Free energy of the hard-core lattice gas on a three-dimensional net with coordination 2, 3, 4 and 5

The infinite net has sites A, B, C and D in each cell (x,y,z). The bonds are A–B, A–B(0,−1,0), A–D, A–D(0,0,−1), B–C, C–D, D–D(1,0,0) and their translates, where a bare letter means cell 0. Each site holds n = 0 or 1 particles. The Boltzmann weight has a factor (1 − nᵢnⱼ) for each bond and (2/3)^nᵢ for each site. Z sums these weights on a box of N sites with free boundaries. Bound p = lim (ln Z)/N, which is −βf per site.

Bounds are rounded outwards (lower ones down, upper ones up). Gaps and percentages come from the printed numbers.

Give the states 0, 1 independent probabilities (3/5, 2/5) on A and C; (1, 0) on B and D, which breaks no exclusion. By Gibbs–Bogoliubov, p is at least any state's entropy plus its mean log weight, here 0.3365 + (1/5) ln(2/3), so p ≥ 0.2554.

Order the sites by z, then y, then x, then letter, and write the weight as a product of one factor W per site, which depends on that site and on a few earlier ones, its shield. Summing over the last site turns its W into a number R(shield), and so on backwards, so each site multiplies Z by between min R and max R. Moving a positive factor from some sites in one W to their translates in another leaves p unchanged, and can make R more even. Each site is numbered 0, and its shield 1, 2, … is the first k of its list, but always includes those before the semicolon, with which it interacts.
A: B(0,−1,0), D(0,0,−1); D(−1,0,0), D(0,1,−1), B(1,−1,0), D(1,0,−1), B(2,−1,0), D(2,0,−1), D(0,−1,0), D(0,2,−1)
B: A; D(0,1,−1), D(−1,0,0), D(0,2,−1), D(1,1,−1), B(−1,0,0), D(−1,1,−1), B(1,−1,0), D(1,0,−1), D(2,1,−1)
C: B; D(−1,0,0), A, B(1,−1,0), D(1,0,−1), B(2,−1,0), D(2,0,−1), D(0,−1,0), D(1,1,−1), D(1,−1,0)
D: C, A, D(−1,0,0); B(1,−1,0), D(1,0,−1), B(2,−1,0), D(2,0,−1), D(0,−1,0), D(1,1,−1), D(1,−1,0)
States that break an exclusion within the shield cannot occur, and are left out.

With nothing moved, only the sites that interact with site 0 matter.
A: W = (1 − n₀n₁)(1 − n₀n₂) · (2/3)^n₀, so R(00) = 1 + 2/3 = 5/3, R(01) = R(10) = R(11) = 1.
B: W = (1 − n₀n₁) · (2/3)^n₀, so R(0) = 1 + 2/3 = 5/3, R(1) = 1.
C: W = (1 − n₀n₁) · (2/3)^n₀, so R(0) = 1 + 2/3 = 5/3, R(1) = 1.
D: W = (1 − n₀n₁)(1 − n₀n₂)(1 − n₀n₃) · (2/3)^n₀, so R(000) = 1 + 2/3 = 5/3, and otherwise R = 1.
Hence 1 × 1 × 1 × 1 ≤ e^(4p) ≤ 5/3 × 5/3 × 5/3 × 5/3, and 0.000 ≤ p ≤ 0.511.

At k = 1, move factors from 1 of A to 0 of B; 2 of A to 0 of D; 1 of B to 0 of A; 1 of C to 0 of B; 2 of D to 0 of A; 1 of D to 0 of C and 3 of D to 0 of D.
A: W = (1 − n₀n₁)(1 − n₀n₂) · (2/3)^n₀ · (6/5)^(n₁ + n₂) · (3/4)^n₀ · (7/8)^n₀, so R(00) = 1 + 7/16 = 23/16, R(01) = R(10) = 6/5, R(11) = 36/25.
B: W = (1 − n₀n₁) · (2/3)^n₀ · (5/6)^n₀ · (4/3)^n₁ · (5/8)^n₀, so R(0) = 1 + 25/72 = 97/72, R(1) = 4/3.
C: W = (1 − n₀n₁) · (2/3)^n₀ · (8/5)^n₁ · (7/8)^n₀, so R(0) = 1 + 7/12 = 19/12, R(1) = 8/5.
D: W = (1 − n₀n₁)(1 − n₀n₂)(1 − n₀n₃) · (2/3)^n₀ · (5/6)^n₀ · (8/7)^(−n₀ + n₁ + n₂ + n₃), so R(000) = 1 + 35/72 = 107/72, R(001) = R(010) = R(100) = 8/7, R(011) = R(101) = R(110) = 64/49, R(111) = 512/343.
Hence 6/5 × 4/3 × 19/12 × 8/7 ≤ e^(4p) ≤ 36/25 × 97/72 × 8/5 × 512/343, and 0.265 ≤ p ≤ 0.384.

At k = 2, move factors from 1 of A to 0 of B; 2 of A to 0 of D; 1 of B to 0 of A; 1 of C to 0 of B; 2 of D to 0 of A; 1 of D to 0 of C; 3 of D to 0 of D and 1,2 of A to 0,2 of B.
A: W = (1 − n₀n₁)(1 − n₀n₂) · (2/3)^n₀ · (7/5)^(−n₀ + n₁ − n₁n₂ + n₂) · (8/9)^n₀, so R(00) = 1 + 80/189 = 269/189, R(01) = R(10) = R(11) = 7/5.
B: W = (1 − n₀n₁) · (2/3)^n₀ · (5/7)^(n₀ − n₀n₂ − n₁) · (5/8)^n₀, so R(00) = 1 + 25/84 = 109/84, R(01) = 1 + 5/12 = 17/12, R(10) = R(11) = 7/5.
C: W = (1 − n₀n₁) · (2/3)^n₀ · (8/5)^n₁ · (8/9)^n₀, so R(00) = R(01) = 1 + 16/27 = 43/27, R(10) = R(11) = 8/5.
D: W = (1 − n₀n₁)(1 − n₀n₂)(1 − n₀n₃) · (2/3)^n₀ · (5/7)^n₀ · (9/8)^(−n₀ + n₁ + n₂ + n₃), so R(000) = 1 + 80/189 = 269/189, R(001) = R(010) = R(100) = 9/8, R(011) = R(101) = R(110) = 81/64, R(111) = 729/512.
Hence 7/5 × 109/84 × 43/27 × 9/8 ≤ e^(4p) ≤ 269/189 × 17/12 × 8/5 × 729/512, and 0.295 ≤ p ≤ 0.382.

Next, arbitrary moved factors are optimized for each side separately, the lower one by a local search. The upper bound is then the Markov entropy decomposition, which replaces the entropy per site by that of a site given its shield. Gaps are relative to Δ ≈ 0.339, the midpoint of the best bounds.
k | shield states | p ≥ | p ≤ | gap/Δ | time
1 | 16 | 0.325 | 0.377 | 15% | 0.2 s
2 | 20 | 0.325 | 0.351 | 7.7% | 0.2 s
3 | 30 | 0.3338 | 0.3403 | 1.9% | 0.2 s
4 | 60 | 0.3362 | 0.3403 | 1.2% | 0.2 s
6 | 208 | 0.3375 | 0.3398 | 0.68% | 0.4 s
8 | 656 | 0.3378 | 0.3390 | 0.35% | 1 s
10 | 2,160 | 0.33828 | 0.33885 | 0.17% | 8 s

The Bethe approximation, 0.33744, lies 0.25% of Δ below the best lower bound. At k = 6, the upper bound is 0.511 with nothing moved, 0.3767 with one-site factors, 0.3426 with pairs, 0.3399 with triples and 0.3398 with four-site factors, as with all factors.

The local distribution that attains the k = 10 upper bound has, uncertified, ⟨nᵢ⟩ = 0.209, against 0.200 in the product state. With the weight (2/3)^(nᵢ) changed to w^(nᵢ), w = 40/63 gives p ≤ 0.32875 and w = 7/10 gives p ≤ 0.34916. As p is convex in ln w, with slope ⟨nᵢ⟩, chords to p ≥ 0.33828 prove 0.195 ≤ ⟨nᵢ⟩ ≤ 0.223, averaged over sites. For the entropy s = p − ⟨nᵢ⟩ ln(2/3) that means 0.417 ≤ s ≤ 0.430, out of ln 2 = 0.693.